A lower bound worked in full for NClO with Cl–O at 3 Å, (4e, 4o)

The model geometry is Cs, with these bond lengths in Å: N–Cl 1.46; Cl–O 1.49. Angle: O–Cl–N 125°. From there Cl–O is set to 3 Å, the pieces moving rigidly. H is the Coulomb Hamiltonian of 4 electrons in the 4 natural orbitals of a ¹A′ CASSCF/cc-pVDZ solution, with 14 inner orbitals (12 a′, 2 a″) kept full.

Orbitals (Cs labels; main atomic weights):
1 (a′): mixed; O 2p 51%, N 2p 43%
2 (a″): mixed π; O 2p 50%, N 2p 43%
3 (a″): π*(N–Cl, Cl–O); O 2p 49%, N 2p 43%
4 (a′): mixed; O 2p 48%, N 2p 43%

With E_pq = Σ_σ a†_pσ a_qσ, and leaving out the constant energy of the nuclei and inner orbitals, H = Σ h_pq E_pq + ½ Σ (pq|rs)(E_pq E_rs − δ_qr E_ps). The integrals below, rounded to whole millihartrees (mEh), define this finite model, whose lower bounds say nothing about the continuum. Those not related to them by permutation symmetry are zero.
h₁₁ = −1499, h₂₂ = −1479, h₃₃ = −1471, h₄₄ = −1462, h₁₄ = −201, h₂₃ = −201
(11|11) = 429, (22|22) = 426, (33|33) = 428, (44|44) = 431, (11|22) = 393, (11|33) = 393, (11|44) = 430, (22|33) = 427, (22|44) = 394, (33|44) = 394
(12|12) = 17, (13|13) = 17, (14|14) = 285, (23|23) = 290, (24|24) = 17, (34|34) = 18
(11|14) = 58, (11|23) = 51, (12|13) = 3, (12|24) = 3, (12|34) = 17, (13|24) = 17, (13|34) = 3, (14|22) = 49, (14|23) = 253, (14|33) = 48, (14|44) = 52, (22|23) = 56, (23|33) = 54, (23|44) = 45, (24|34) = 3

Enclose its lowest singlet energy E by a trial state and a certificate short enough to check.

Energy bounds are rounded outwards (lower ones down, upper ones up), and floors on eigenvalues and the certificate's constant are rounded down. Gaps come from the printed energies.

The determinant Φ with occupations |2200⟩ has E₀ = 2h₁₁ + 2h₂₂ + (11|11) + (22|22) + 4(11|22) − 2(12|12) = −3563. These orthogonal functions have its spin:
E₃₁²Φ/2, with coupling to Φ (13|13) = 17, lies −2h₁₁ + 2h₃₃ − (11|11) + (33|33) − 4(11|22) + 4(22|33) + 2(12|12) − 2(23|23) = −355 above it
E₃₁E₄₂Φ, with squared norm 4 and coupling to Φ 4(13|24) − 2(14|23) = −438
E₃₁²E₄₂²Φ/4, with coupling to Φ 0
E₄₂²Φ/2, with coupling to Φ (24|24) = 17
On Φ and these, H − E₀ has the lower triangle [0; 17, −355; −438, 34, −752; 0, 17, −438, 96; 17, 0, 34, 17, −349]. The coefficients 1, −0.89, 0.9, 0.82, −0.82 give E ≤ −3563 − 2705.7875/6.3769 ≤ −3987.31. Full CI, which is numerically exact, gives E ≤ −4125.293, so the correlation energy E₀ − E is 562.293 mEh.

On 4 electrons, H is a sum over pairs of K = (h + h′)/3 + v, where h and h′ act on the pair's two electrons and v is their repulsion. A singlet has on average 3 singlet and 3 triplet pairs. Each costs at least K's lowest eigenvalue for its spin (the D condition). The normalized pair 11 has 2×(−1499)/3 + 429 = −570.3, and 12 has (−1499 − 1479)/3 + 393 ± 17. Here are K's blocks, as rounded lower triangles, each with a floor on its eigenvalues that was proved by exact elimination.
Singlet 11, 14, 22, 23, 33, 44: [−570.3; −12.7, −272.0; 17.0, 4.2, −560.0; 4.2, 34.0, −15.6, −266.3; 17.0, 4.2, 290.0, −18.4, −552.7; 285.0, −21.2, 17.0, 4.2, 18.0, −543.7] ≥ −846.5
Singlet 12, 13, 24, 34: [−582.7; −13.0, −580.0; −15.0, 270.0, −569.3; 270.0, −16.0, −19.0, −565.7] ≥ −845.1
Triplet 12, 13, 24, 34: [−616.7; −19.0, −614.0; 21.0, −236.0, −603.3; −236.0, 22.0, −25.0, −601.7] ≥ −845.6
Triplet 14: −842.0
Triplet 23: at least −846.4
So E ≥ −3×846.5 − 3×846.4 = −5078.7, a gap of 170% of the correlation energy.

Holes give the Q condition. The full shell has the Fock elements F₁₁ = −1499 + 429 + 2×393 − 17 + 2×393 − 17 + 2×430 − 285 = 1043, F₂₂ = −1479 + 426 + 2×393 − 17 + 2×427 − 290 + 2×394 − 17 = 1051, F₃₃ = −1471 + 428 + 2×393 − 17 + 2×427 − 290 + 2×394 − 18 = 1060, F₄₄ = −1462 + 431 + 2×430 − 285 + 2×394 − 17 + 2×394 − 18 = 1085, F₁₄ = 97 and F₂₃ = 95, and the energy tr(h + F) = −1672. Its 4 holes have −F for h and the same repulsion, and form 3 singlet and 3 triplet pairs.
Singlet 11, 14, 22, 23, 33, 44: [−266.3; 36.3, 5.7; 17.0, 4.2, −274.7; 4.2, 34.0, 34.4, 13.3; 17.0, 4.2, 290.0, 31.6, −278.7; 285.0, 27.8, 17.0, 4.2, 18.0, −292.3] ≥ −566.9
Singlet 12, 13, 24, 34: [−288.0; 22.3, −291.0; 19.7, 270.0, −301.0; 270.0, 18.7, 16.3, −303.0] ≥ −566.1
Triplet 12, 13, 24, 34: [−322.0; 16.3, −325.0; −13.7, −236.0, −335.0; −236.0, −12.7, 10.3, −339.0] ≥ −566.7
Triplet 14: at least −564.4
Triplet 23: at least −566.7
So E ≥ −1672 − 3×566.9 − 3×566.7 = −5072.8, a gap of 169%.

Subtracting squares first does better. Let γ_pq = ⟨E_pq⟩ and Γ_pq,rs = Σ_στ ⟨a†_pσ a†_qτ a_sτ a_rσ⟩ = Γ_qp,sr = Γ_rs,pq in a real state, so that ⟨H⟩ = Σ h_pq γ_pq + ½ Σ (pr|qs) Γ_pq,rs. ‖B‖² is ⟨B†B⟩ summed over any spin components, and P†_pq = a†_p↑a†_q↓ + a†_q↑a†_p↓ (one term if p = q).
s₁ = ‖E₁₄ + 0.97E₂₃ + 0.95E₃₂ + 0.91E₄₁‖² = 0.8281γ₁₁ + 0.9025γ₂₂ + 0.9409γ₃₃ + γ₄₄ + 1.8281Γ₁₄,₄₁ + 1.8434Γ₂₃,₃₂ + 1.82Γ₁₁,₄₄ + 3.6654Γ₁₂,₄₃ + 3.669Γ₁₃,₄₂ + 1.843Γ₂₂,₃₃
s₂ = ‖P†₂₃ + 0.91P†₃₃ + 0.88P†₂₂ + 0.28P†₁₄‖² = 3.7593 − 0.0784γ₁₁ − 1.7744γ₂₂ − 1.8281γ₃₃ − 0.0784γ₄₄ − 3.58γ₂₃ + 0.0784Γ₁₄,₁₄ + 0.0784Γ₁₄,₄₁ + 0.3872Γ₂₂,₂₂ + Γ₂₃,₂₃ + Γ₂₃,₃₂ + 0.41405Γ₃₃,₃₃ + 0.4928Γ₁₄,₂₂ + 0.56Γ₁₄,₂₃ + 0.56Γ₁₄,₃₂ + 0.5096Γ₁₄,₃₃ + 1.76Γ₂₂,₂₃ + 0.8008Γ₂₂,₃₃ + 1.82Γ₂₃,₃₃
s₃ = ‖P†₁₄ + 0.9P†₄₄ + 0.89P†₁₁ + 0.33P†₂₃‖² = 3.8199 − 1.7921γ₁₁ − 0.1089γ₂₂ − 0.1089γ₃₃ − 1.81γ₄₄ − 3.58γ₁₄ + 0.39605Γ₁₁,₁₁ + Γ₁₄,₁₄ + Γ₁₄,₄₁ + 0.1089Γ₂₃,₂₃ + 0.1089Γ₂₃,₃₂ + 0.405Γ₄₄,₄₄ + 1.78Γ₁₁,₁₄ + 0.5874Γ₁₁,₂₃ + 0.801Γ₁₁,₄₄ + 0.66Γ₁₄,₂₃ + 0.66Γ₁₄,₃₂ + 1.8Γ₁₄,₄₄ + 0.594Γ₂₃,₄₄

In ⟨H⟩ − 127.7s₁ − 31.3s₂ − 31s₃, these coefficients change:
constant: −3.7593×31.3 − 3.8199×31 ≥ −236.09
γ₁₁: −1499 − 0.8281×127.7 + 0.0784×31.3 + 1.7921×31 ≈ −1546.74
γ₂₂: −1479 − 0.9025×127.7 + 1.7744×31.3 + 0.1089×31 ≈ −1535.33
γ₃₃: −1471 − 0.9409×127.7 + 1.8281×31.3 + 0.1089×31 ≈ −1530.56
γ₄₄: −1462 − 127.7 + 0.0784×31.3 + 1.81×31 ≈ −1531.14
γ₁₄: −402 + 3.58×31 = −291.02
γ₂₃: −402 + 3.58×31.3 ≈ −289.95
Γ₁₁,₁₁: 214.5 − 0.39605×31 ≈ 202.22
Γ₁₄,₁₄: 430 − 0.0784×31.3 − 31 ≈ 396.55
Γ₁₄,₄₁: 285 − 1.8281×127.7 − 0.0784×31.3 − 31 ≈ 18.1
Γ₂₂,₂₂: 213 − 0.3872×31.3 ≈ 200.88
Γ₂₃,₂₃: 427 − 31.3 − 0.1089×31 ≈ 392.32
Γ₂₃,₃₂: 290 − 1.8434×127.7 − 31.3 − 0.1089×31 ≈ 19.92
Γ₃₃,₃₃: 214 − 0.41405×31.3 ≈ 201.04
Γ₄₄,₄₄: 215.5 − 0.405×31 ≈ 202.95
Γ₁₁,₁₄: 116 − 1.78×31 = 60.82
Γ₁₁,₂₃: 6 − 0.5874×31 ≈ −12.21
Γ₁₁,₄₄: 285 − 1.82×127.7 − 0.801×31 ≈ 27.76
Γ₁₂,₄₃: 506 − 3.6654×127.7 ≈ 37.93
Γ₁₃,₄₂: 506 − 3.669×127.7 ≈ 37.47
Γ₁₄,₂₂: 6 − 0.4928×31.3 ≈ −9.42
Γ₁₄,₂₃: 34 − 0.56×31.3 − 0.66×31 ≈ −3.99
Γ₁₄,₃₂: 34 − 0.56×31.3 − 0.66×31 ≈ −3.99
Γ₁₄,₃₃: 6 − 0.5096×31.3 ≈ −9.95
Γ₁₄,₄₄: 104 − 1.8×31 = 48.2
Γ₂₂,₂₃: 112 − 1.76×31.3 ≈ 56.91
Γ₂₂,₃₃: 290 − 1.843×127.7 − 0.8008×31.3 ≈ 29.58
Γ₂₃,₃₃: 108 − 1.82×31.3 ≈ 51.03
Γ₂₃,₄₄: 6 − 0.594×31 ≈ −12.41
Sharing each, unrounded, among its equal moments gives new integrals, and a new K.
Singlet 11, 14, 22, 23, 33, 44: [−626.71; −25.59, −611.31; 17.00, −6.66, −621.80; −8.63, −3.99, −28.10, −609.72; 17.00, −7.04, 29.58, −32.25, −618.29; 27.76, −34.51, 17.00, −8.78, 18.00, −614.87] ≥ −650.15
Singlet 12, 13, 24, 34: [−617.36; 5.68, −615.77; 3.50, 35.73, −611.16; 35.96, 2.50, −0.32, −608.56] ≥ −649.43
Triplet 12, 13, 24, 34: [−651.36; −0.32, −649.77; 2.50, −1.73, −645.16; −1.96, 3.50, −6.32, −644.56] ≥ −652.28
Triplet 14: at least −647.52
Triplet 23: at least −649.57
So E ≥ −236.09 − 3×650.15 − 3×652.28 = −4143.38, a gap of 3.2%, and with the short trial state −4143.38 ≤ E ≤ −3987.31.

What each square buys, with the weights optimized afresh each time:
square | E ≥ with those up to it | E ≥ with all but it
s₁ | −4216.3 | −5072
s₂ | −4213.3 | −4216.3
s₃ | −4143.4 | −4213.3

A semidefinite program over all squares of aa, a†a† and a†a (DQG) certifies −4126.211 (a gap of 0.16%, in 0.03 s). Adding T1 and T2′, the sums of two squares of cubic operators whose three-electron terms cancel, gives −4125.315 (a gap of 0.0039%, in 0.08 s).